An undecomino in the magnetic field B = 2

■ ■ ■ ■
■ ■ ■ ·
■ ■ ■ ■

These unit squares have the origin at the picture's lower left corner. Bound the lowest eigenvalue λ₁ of the continuum (−i∇ − A)², with curl A = B and hard walls.

Bounds, including that on |A|, are rounded outwards (lower ones down, upper ones up). Percentages come from the printed bounds.

The flux is 2×11/2π = 3.50 quanta. Take A = B(−0.6y + 0.9, 0.4x − 0.8).

hull corner | A/B | squared
(0, 0) | (0.9, −0.8) | 1.45
(4, 0) | (0.9, 0.8) | 1.45
(4, 3) | (−0.9, 0.8) | 1.45
(0, 3) | (−0.9, −0.8) | 1.45

So |A| ≤ 1.21B, and by the triangle inequality no √λₙ moves faster than 1.21 per unit of B. If the bound so carried for level n exceeds Ritz value n − 1, Lehmann–Goerisch restores tight lower bounds below n. Each step thus spends at least one level. At B = 0, where Lehmann–Goerisch starts the chain from Liu's bound on a higher level, 2.1494 ≤ λ₁ ≤ 2.1496. Each row carries one bound to the next field, checks it against the Ritz value below it, and encloses λ₁ there.

at the old B | new B | carried bound | Ritz | λ₁
λ₂₄ ≥ 36.20 | 0.16 | (√36.20 − 0.1936)² ≥ 33.90 | λ₂₃ ≤ 33.48 | 2.153 to 2.154
λ₂₂ ≥ 32.56 | 0.2 | (√32.56 − 0.0484)² ≥ 32.00 | λ₂₁ ≤ 31.40 | 2.155 to 2.156
λ₂₁ ≥ 31.12 | 0.32 | (√31.12 − 0.1452)² ≥ 29.52 | λ₂₀ ≤ 28.99 | 2.164 to 2.165
λ₁₈ ≥ 27.88 | 0.42 | (√27.88 − 0.121)² ≥ 26.61 | λ₁₇ ≤ 26.45 | 2.175 to 2.176
λ₁₇ ≥ 26.23 | 0.5 | (√26.23 − 0.0968)² ≥ 25.24 | λ₁₆ ≤ 24.93 | 2.185 to 2.187
λ₁₆ ≥ 24.82 | 0.66 | (√24.82 − 0.1936)² ≥ 22.92 | λ₁₅ ≤ 22.68 | 2.212 to 2.213
λ₁₅ ≥ 22.58 | 0.76 | (√22.58 − 0.121)² ≥ 21.44 | λ₁₄ ≤ 21.19 | 2.233 to 2.234
λ₁₄ ≥ 21.12 | 0.9 | (√21.12 − 0.1694)² ≥ 19.59 | λ₁₃ ≤ 19.45 | 2.267 to 2.268
λ₁₂ ≥ 19.14 | 1 | (√19.14 − 0.121)² ≥ 18.09 | λ₁₁ ≤ 17.88 | 2.294 to 2.295
λ₁₁ ≥ 17.84 | 1.12 | (√17.84 − 0.1452)² ≥ 16.63 | λ₁₀ ≤ 16.50 | 2.330 to 2.331
λ₁₀ ≥ 16.46 | 1.32 | (√16.46 − 0.242)² ≥ 14.55 | λ₉ ≤ 14.42 | 2.400 to 2.401
λ₉ ≥ 14.37 | 1.44 | (√14.37 − 0.1452)² ≥ 13.29 | λ₈ ≤ 13.15 | 2.446 to 2.447
λ₇ ≥ 12.72 | 1.68 | (√12.72 − 0.2904)² ≥ 10.73 | λ₆ ≤ 10.57 | 2.550 to 2.552
λ₆ ≥ 10.52 | 1.72 | (√10.52 − 0.0484)² ≥ 10.20 | λ₅ ≤ 10.03 | 2.569 to 2.570
λ₅ ≥ 9.988 | 2 | (√9.988 − 0.3388)² ≥ 7.961 | λ₄ ≤ 7.743 | 2.71186 to 2.71194

After 15 steps with 1091 quintic functions (3.5 s), 2.71186 ≤ λ₁ ≤ 2.71194, a width of 0.014% of the magnetic shift, which is about 2.71194 − 2.1494 = 0.56254. Also 4.275 ≤ λ₂ ≤ 4.277 and 6.537 ≤ λ₃ ≤ 6.540. The Landau bound λ₁ ≥ B reaches 74% of λ₁, and the diamagnetic bound, which is the field-free 2.1494, reaches 79%. Uncertified, the field-free state has the position covariance C ≈ [0.311, 0; 0, 0.301], so its shift B² det C/tr C ≈ 0.612 in the best linear gauge is 1.09 times the true one.